A Delsarte–Yudin test of the 2-element subsets of 15 objects with all antipodes as a ground state of 1/r⁴ on S¹³

N = 210 classical particles lie on the unit sphere in ℝ¹⁴, and r is the chord between two. The energy E sums 1/r⁴ over all 21945 pairs, and E₀ is its minimum. The candidate is the vectors in ℝ¹⁵ with 2 entries 13 and 13 entries −2, normalized, in the hyperplane of zero sum, together with their negatives.

Bounds are rounded outwards (lower ones down, upper ones up). Unlike other decimals, differences from a bound (also as percentages) use its printed value.

Each has squared length 390. Moving j of the positive entries, in C(2, j) C(13, j) ways, lowers the dot product by 225j, so the inner product of the unit vectors is 1 − (15/26)j. The negatives repeat each count with the opposite sign.

With t = x·y = 1 − r²/2, a pair has f(t) = 1/(2 − 2t)². The zonal polynomials of S¹³ are P₁ = t, P₂ = (14t² − 1)/13, P₃ = (16t³ − 3t)/13, P₄ = (96t⁴ − 32t² + 1)/65, P₅ = (24t⁵ − 12t³ + t)/13, … Decimals are calculated from unrounded values, and then rounded.
t | partners n | f | P₂ | P₃ | P₄ | P₅
−1 | 1 | 1/16 | 1 | −1 | 1 | −1
−11/26 | 26 | 169/1369 | 509/4394 | 253/57122 | −9437/371293 | 0.012334
−2/13 | 78 | 169/900 | −113/2197 | 886/28561 | 1693/371293 | −0.0086322
2/13 | 78 | 169/484 | −113/2197 | −886/28561 | 1693/371293 | 41666/4826809
11/26 | 26 | 169/225 | 509/4394 | −253/57122 | −9437/371293 | −0.012334
So E/N = ½ Σ n f = 32.3416. The candidate's structure factors S_k = 1 + Σ n P_k are S₁ = 0, S₂ = 0, S₃ = 0, S₄ = 39690/28561, S₅ = 0, so it's a 3-design. Any configuration's S_k are sums of squares, and for h = Σ c_k P_k,
2E/N = 210c₀ − h(1) + Σ n (f − h) + Σ_(k≥1) c_k S_k.
A bound needs h ≤ f and c₁, c₂, … ≥ 0.

In an ideal 4-design, the 209 partners would have Σt = −1, Σt² = 14, Σt³ = −1, Σt⁴ = 29/16. Radau quadrature puts them at −1 and the roots of 16t² − 1, with weights 1, 104, 104. The divided differences of f at −1, −1/4, −1/4, 1/4, 1/4 are
order 0: 1/16, 4/25, 4/25, 4/9, 4/9
order 1: 13/100, 32/125, 128/225, 32/27
order 2: 21/125, 704/1125, 832/675
order 3: 412/1125, 4096/3375
order 4: 2288/3375
Newton's products expand as
t + 1 = 1 + P₁
(t + 1)(t + 1/4) = 9/28 + (5/4) P₁ + (13/14) P₂
(t + 1)(t + 1/4)² = 19/112 + (3/4) P₁ + (39/28) P₂ + (13/16) P₃
(t + 1)(t + 1/4)²(t − 1/4) = 5/448 + (5/32) P₁ + (325/672) P₂ + (65/64) P₃ + (65/96) P₄
So h = 119521/378000 + (2432/3375) P₁ + (70447/70875) P₂ + (3328/3375) P₃ + (1859/4050) P₄. The slack f − h = (16/3375)(t + 1)(t + 1/4)²(t − 1/4)²(173 − 143t)/(1 − t)² is nonnegative on [−1, 1). Hence E₀/N ≥ (210c₀ − h(1))/2 = (210 × 119521/378000 − 4171/1200)/2, and
31.462 ≤ E₀/N ≤ 32.342.

These bounds differ by 0.880, which is 35% of the 2.49 saved over random positions. Of the slack, 6.3% comes from t = −11/26, 3.9% from t = −2/13, 7.7% from t = 2/13, 45.8% from t = 11/26 and 36.3% from S₄. The candidate is not a ground state: numerical descent reaches a verified E/N ≤ 31.670, which is below the candidate's E/N by 0.672, or 76% of the gap. So 31.462 ≤ E₀/N ≤ 31.670.

Lower degrees give 25.8 (degree 1, contacts at −0.005), 28.2 (degree 2, contacts at −1, 0.063) and 31.2 (degree 3, contacts at −0.294, 0.227).